The magnetization curve of the spin-(½, ½, 3/2) Heisenberg chain of edge-sharing pentagons

Each cell n ∈ ℤ has spins aₙ, bₙ and cₙ of lengths ½, ½ and 3/2 (ħ = 1), and

H = H₀ − h Sᶻ_total, with H₀ = Σₙ [−aₙ·bₙ₊₁ + 0.5 (bₙ·cₙ + cₙ·aₙ₊₁) + aₙ·bₙ].

Bound M, the ground state's Sᶻ per cell, for h ≥ 0.

Bounds on energies, M and h are rounded outwards (lower ones down, upper ones up). Widths come from the printed bounds.

Let e(h) be the ground-state energy per cell. At h = 1.4, the translates of

K = −a₁·b₂ + 0.5 b₁·c₁ + 0.5 c₁·a₂ + 0.5 a₁·b₁ + 0.5 a₂·b₂ − 0.25 aᶻ₁ − 1.15 aᶻ₂ − 1.25 bᶻ₁ − 0.15 bᶻ₂ − 1.4 cᶻ₁

add up to H. The lowest sectors of K begin at −2.808 for total Sᶻ = ½ (15 states), −3.181 for 3/2 (11), −3.083 for 5/2 (5) and −2.75 for 7/2 (1). So e(1.4) ≥ −3.181.

Below, L ≤ e comes in the same way from clusters of up to eight spins, with the best added operator that cancels between translates. These are separate certificates, which are not printed, and L(1.4) = −3.108 improves on the bound from K. A matrix-product state with ⟨H₀⟩ ≤ ε and magnetization m (both rounded safely) gives e ≤ U = ε − hm, rounded up. Reversing all spins shows that M ≥ 0 for h > 0. A ground state at h is a trial state at h′, so (h′ − h)M ≤ U(h) − L(h′), and the best h′ on each side gives the last column. A cluster certificate proves M = 2.5 for h > 2.001.

h | ε | m | U | L | proved M
0 | −1.599 | 0 | −1.599 | −1.631 | within ±0.40
0.2 | −1.5512 | 0.4706 | −1.6453 | −1.679 | 0.07 to 0.87
0.4 | −1.4487 | 0.8188 | −1.7762 | −1.819 | 0.48 to 1.14
0.6 | −1.3214 | 1.0758 | −1.9668 | −2.014 | 0.73 to 1.33
0.8 | −1.1734 | 1.2874 | −2.2033 | −2.232 | 0.96 to 1.51
1 | −0.9847 | 1.5 | −2.4847 | −2.514 | 1.26 to 1.56
1.2 | −0.9847 | 1.5 | −2.7847 | −2.809 | 1.38 to 1.62
1.4 | −0.9233 | 1.5441 | −3.085 | −3.108 | 1.42 to 1.83
1.6 | −0.5514 | 1.793 | −3.4202 | −3.451 | 1.56 to 2.01
1.8 | −0.1036 | 2.0558 | −3.804 | −3.821 | 1.76 to 2.24
2 | 0.75001 | 2.5 | −4.24999 | −4.25001 | 2.14 to 2.5
2.2 | 0.75 | 2.5 | −4.75 | −4.75 | 2.5

The trial states stay at m ≈ 3/2 (3/5 of saturation) from h = 1 to 1.2, but with U − L up to 0.0293 there, M is held only loosely. The trial state at h = 1 has, averaged over n, ⟨aᶻₙ⟩ = 0.059, ⟨bᶻₙ⟩ = 0.059, ⟨cᶻₙ⟩ = 1.383, ⟨aₙ·bₙ₊₁⟩ = 0.159, ⟨bₙ·cₙ⟩ = −0.258, ⟨cₙ·aₙ₊₁⟩ = −0.258 and ⟨aₙ·bₙ⟩ = −0.567.

At h = 1.2, the rows 0.8 and 1.4 give (−2.232 + 2.7847)/0.4 ≤ M ≤ (−2.7847 + 3.108)/0.2. That interval depends on the cluster (a run of sites in the order a₁, b₁, c₁, a₂, …) as follows. The row a₁…b₂ beats the −3.181 of K on the same cluster, because K has only simple weights and no other added operator.

best of up to three clusters of each length, by the sum of both L | L(0.8) | L(1.4) | M(1.2) | width, as a part of saturation | time
a₁…b₂ | −2.324 | −3.164 | 1.15 to 1.90 | 30% | 0.08 s
a₁…c₂ | −2.264 | −3.153 | 1.30 to 1.85 | 22% | 0.3 s
a₁…a₃ | −2.249 | −3.117 | 1.33 to 1.67 | 14% | 0.9 s
first table (up to 8 spins) | −2.232 | −3.108 | 1.38 to 1.62 | 9.6% | 6 s

The rounded table can't prove an exactly flat plateau, but it limits how wide one can be. A state of magnetization M has ⟨H₀⟩ ≥ L + hM for every row of the first table. To be a ground state it must lie at or below every trial energy, which is possible only between the fields listed here for chosen values of M.

M | ⟨H₀⟩ ≥ | lowest h | highest h
1/2 | −1.579 | (−1.579 + 1.599)/0.5 ≥ 0.04 | (−1.4487 + 1.579)/(0.8188 − 0.5) ≤ 0.41
3/2 | −1.008 | (−1.008 + 1.1734)/(1.5 − 1.2874) ≥ 0.77 | (−0.5514 + 1.008)/(1.793 − 1.5) ≤ 1.56